Intermediate Hamiltonians for the hyperbolic screened Coulomb potential

In the continuum in three dimensions, H = −½∇² + V(r) in atomic units, with V(r) = −0.4/sinh(0.4r). Bound the lowest level E with ℓ = 0 and with ℓ = 1, by splitting off a solvable Coulomb Hamiltonian H₀ and projecting the rest on N functions. Errors, in brackets, are relative to the binding energy.

Bounds are rounded outwards (lower ones down, upper ones up), and the Sturmians' κ and Z in the safe direction. Errors come from the printed numbers.

Write H = H₀ + W with W > 0. By Cauchy–Schwarz, W ≥ Σ|i⟩(B⁻¹)ᵢⱼ⟨j| for any N functions, where Bᵢⱼ = ⟨i|1/W|j⟩. Bazley takes H₀'s lowest eigenstates, so the levels are bounded below by those of an N×N matrix, but capped at the first level of H₀ that is left out. Ritz's upper bound uses ⟨i|W|j⟩ in place of B⁻¹. Integrals and eigenvalues are enclosed in interval arithmetic, and errors are measured from the middle of a validated node count's interval. The tables give that matrix's lowest eigenvalue, the cap, and the resulting bounds.

For ℓ = 0, −0.463769567 < E < −0.463769566, and the next level is between −0.040879 and −0.040878. The base potential −1.05/r leaves W = 1.05/r − 0.4/sinh(0.4r). H₀'s levels begin −0.55125, −441/3200 and −49/800, and its first two reduced radial functions are r e^(−21r/20) and (1 − 21r/40)r e^(−21r/40). In the first, ⟨1/W⟩ ≈ 12.205923, whose inverse 0.0819274 replaces ⟨W⟩ ≈ 0.0877869. For N = 2, with normalized functions, B ≈ [[12.20592, 0.05857687], [0.05857687, 10.40189]] and B⁻¹ ≈ [[0.0819297, −0.000461376], [−0.000461376, 0.0961390]].
N | matrix's lowest | cap | lower | Ritz | lower, next level
1 | −0.46932 | −441/3200 | −0.4694 (1.2%) | −0.46346 (0.067%) | −0.1379 (237%)
2 | −0.46932 | −49/800 | −0.4694 (1.2%) | −0.46346 (0.067%) | −0.0613 (50%)
3 | −0.46932 | −441/12800 | −0.4694 (1.2%) | −0.46346 (0.067%) | −0.04170 (2.0%)
4 | −0.46932 | −0.02205 | −0.4694 (1.2%) | −0.46347 (0.065%) | −0.04170 (2.0%)
6 | −0.46932 | −9/800 | −0.4694 (1.2%) | −0.46347 (0.065%) | −0.04170 (2.0%)

Bound Coulomb states are not complete, but the Sturmians Sₙ, which are r e^(−κr) times Laguerre polynomials orthonormal in the weight 1/r, are. With a base −Z/r, they make H₀ + ½κ² diagonal, with entries κ(n + 1) − Z for n = 0, 1, …. Projecting W on Sₙ/r then proves E ≥ −½κ² if that diagonal plus B⁻¹ is positive, and no omitted entry is negative. Any Z ≥ 1 keeps W positive, and Z is taken about as large as the omitted entries allow. The Ritz column uses its own κ, at which −½κ² is its result. For N = 1, κ = 0.963163 and Z = 1.92 give the entries −0.956837 and 0.006326, and B⁻¹ ≈ 0.95683791 lifts the first to 9.1×10⁻⁷. For N = 2, κ = 0.9630963 and Z = 2.8 give the entries −1.8369037, −0.8738074 and 0.0892889. Then B ≈ [[0.5440713718, 0.01421788625], [0.01421788625, 0.5185059353]], and the sum [[0.002408454, −0.05043555], [−0.05043555, 1.056194]] has determinant 5.0×10⁻⁸.
N | κ | Z | lower | Sturmian Ritz | time
1 | 0.963163 | 1.92 | −0.463842 (0.016%) | −0.4610 (0.60%) | 0.3 s
2 | 0.9630963 | 2.8 | −0.4637773 (0.0017%) | −0.463721 (0.010%) | 0.6 s
3 | 0.96308863 | 3.8 | −0.46376986 (0.000063%) | −0.463757 (0.0027%) | 0.9 s
From below, one Sturmian beats the best result with six bound states.

For ℓ = 1, −0.04561247 < E < −0.04561246. With the base −1.05/r, H₀'s levels begin −441/3200, −49/800 and −441/12800, and its first two reduced radial functions are r²e^(−21r/40) and (1 − 7r/40)r²e^(−7r/20). In the first, ⟨1/W⟩ ≈ 10.9126, whose inverse 0.0916372 replaces ⟨W⟩ ≈ 0.0926001. For N = 2, with normalized functions, B ≈ [[10.91260, 0.1253654], [0.1253654, 13.22697]] and B⁻¹ ≈ [[0.0916472, −0.000868633], [−0.000868633, 0.0756113]].
N | matrix's lowest | cap | lower | Ritz
1 | −0.046175 | −49/800 | −0.0613 (34%) | −0.04521 (0.88%)
2 | −0.046178 | −441/12800 | −0.04618 (1.2%) | −0.04523 (0.84%)
3 | −0.046173 | −0.02205 | −0.04618 (1.2%) | −0.04527 (0.75%)
4 | −0.046168 | −49/3200 | −0.04617 (1.2%) | −0.04530 (0.69%)
6 | −0.046161 | −441/51200 | −0.04617 (1.2%) | −0.04532 (0.64%)
The cap sets the lower bound on E at N = 1.

The deeper base −1.1/r, tuned for N = 6, has the levels −0.15125, −121/1800 and −121/3200. In its lowest state, ⟨1/W⟩ ≈ 9.48355, whose inverse 0.105446 replaces ⟨W⟩ ≈ 0.105742. For N = 2, with normalized functions, B ≈ [[9.483551, −0.1836563], [−0.1836563, 12.01363]] and B⁻¹ ≈ [[0.105477, 0.00161246], [0.00161246, 0.0832634]].
N | matrix's lowest | cap | lower | Ritz
1 | −0.045804 | −121/1800 | −0.0673 (48%) | −0.04550 (0.25%)
2 | −0.045815 | −121/3200 | −0.04582 (0.45%) | −0.045546 (0.15%)
3 | −0.045815 | −0.0242 | −0.04582 (0.45%) | −0.045551 (0.13%)
4 | −0.045814 | −121/7200 | −0.04582 (0.45%) | −0.045555 (0.13%)
6 | −0.045814 | −121/12800 | −0.04582 (0.45%) | −0.045559 (0.12%)
The cap sets the lower bound on E at N = 1.

With Sturmians, the entries are κ(n + 2) − Z. For N = 1, κ = 0.35 and Z = 1.05 give the entries −0.35 and 0, and B⁻¹ ≈ 0.378657 lifts the first to 0.029. For N = 2, κ = 0.3081 and Z = 1.23 give the entries −0.6138, −0.3057 and 0.0024. Then B ≈ [[1.482547, 0.5137049], [0.5137049, 1.470716]], and the sum [[0.153592, −0.268041], [−0.268041, 0.467865]] has determinant 0.000014.
N | κ | Z | lower | Sturmian Ritz | time
1 | 0.35 | 1.05 | −0.0613 (34%) | none found | 0.3 s
2 | 0.3081 | 1.23 | −0.0475 (4.1%) | none found | 0.5 s
3 | 0.30281 | 1.51 | −0.04585 (0.52%) | −0.0411 (9.9%) | 0.9 s
4 | 0.302127 | 1.81 | −0.045641 (0.063%) | −0.04491 (1.5%) | 1.2 s
6 | 0.30205 | 2.4 | −0.0456172 (0.010%) | −0.045600 (0.027%) | 2.0 s
From below, four Sturmians beat the best result with six bound states.